Temple and Schur bounds for Fe₂Cu₂ as a cubane

Sites 1, 2 are Fe³⁺ (s = 5/2); sites 3, 4 are Cu²⁺ (s = 1/2). H = Σ J Sᵢ·Sⱼ over 6 bonds (model values, cm⁻¹):
J = 60 on 2–4
J = 40 on 1–3, 1–4, 2–3
J = 20 on 1–2, 3–4
Bound E(S), the lowest energy of total spin S, and find the ground state's spin.

Bounds are rounded outwards (lower ones down, upper ones up), and the squared elements w and the terms of Schur's sum are rounded up. Errors and differences come from the printed numbers.

With S(…) summing spins, H is H₀ = 20 S₁·S₂ + 20 S₃·S₄ + 40 S(1,2)·S(3,4) plus V = 20 S₂·S₄. If S(1,2) and S(3,4) have spins a and b, H₀ has Kambe's levels ε = −10 a(a+1) − 10 b(b+1) + 20 S(S+1) − 190. Also 20 S₂·S₄ ≥ −20×(1/2)×(5/2 + 1) = −35.

By Weyl, a sector's nth level is at least its nth ε − 35; ρ is this bound for n = 2. Its first Kambe state has ⟨H⟩ = η ≥ E, where each bond of V adds J × projection factors × the dot product of the groups it joins. V's squared elements w to other states follow from 6j symbols, and only nonzero ones are listed. Temple gives E ≥ η − Σw/(ρ − η) if η < ρ. The Schur complement gives E ≥ L if L < ρ and Σ w/(ε − 35 − L) ≤ η − L.

S = 1, 4 multiplets: (a, b) = (2, 1) at ε = −230, (1, 1) at −190, (0, 1) at −170, (1, 0) at −170.
  η = −230 + 20×(1/2)×(1/2)×(−3) = −245, and ρ = −225.
  To (1, 1) at −190: w = 20²×2/3 < 266.67
  To (1, 0) at −170: w = 20²×4/3 < 533.34
  Temple: E ≥ −245 − 800.01/20 ≥ −285.01, worse than Weyl's −265.
  Schur: L = −261.68 works, as 266.67/36.68 + 533.34/56.68 ≤ 7.2702 + 9.4097 = 16.6799 ≤ 16.68.

S = 0, 2 multiplets: (a, b) = (1, 1) at ε = −230, (0, 0) at −190.
  η = −230 + 20×(1/2)×(1/2)×(−2) = −240, and ρ = −225.
  To (0, 0) at −190: w = 20²×35/16 = 875
  Temple: E ≥ −240 − 875/15 ≥ −298.34, worse than Weyl's −265.
  Schur: L = −263.02 works, as 875/38.02 ≤ 23.015 ≤ 23.02.

S = 2, 4 multiplets: (a, b) = (3, 1) at ε = −210, (2, 1) at −150, (2, 0) at −130, (1, 1) at −110.
  η = −210 + 20×(1/2)×(1/2)×(−4) = −230, and ρ = −185.
  To (2, 1) at −150: w = 20²×27/40 = 270
  To (2, 0) at −130: w = 20²×81/80 = 405
  Temple: E ≥ −230 − 675/45 ≥ −245.00.
  Schur: L = −240.27 works, as 270/55.27 + 405/75.27 ≤ 4.886 + 5.381 = 10.267 ≤ 10.27.

Diagonalization certifies −254.826 ≤ E(1) ≤ −254.825. Errors from that upper end, relative to η − E ≈ −245 + 254.825 = 9.825, with Schur and Ritz keeping the lowest Kambe states exactly:
  Weyl: ≥ −265 (104%)
  Temple: ≥ −285.01 (307%)
  1 state: ≥ −261.68 (70%), ≤ −245 (100%)
  2 states: ≥ −258.41 (36%), ≤ −249.86 (51%)
Second-order perturbation theory, −245 − 266.67/40 − 533.34/60 ≈ −260.56, is too low by 58% of η − E.

For other spins Weyl gives E(3) ≥ −205 from (4, 1), E(4) ≥ −145 from (5, 1), E(5) ≥ 55 from (5, 1), and no less for the rest. That leaves S = 0 and 1 open. With every sector diagonalized, E(1) ≤ −254.825 and any other spin has E ≥ −253.73, so 1 is lowest, by at least 1.095 cm⁻¹.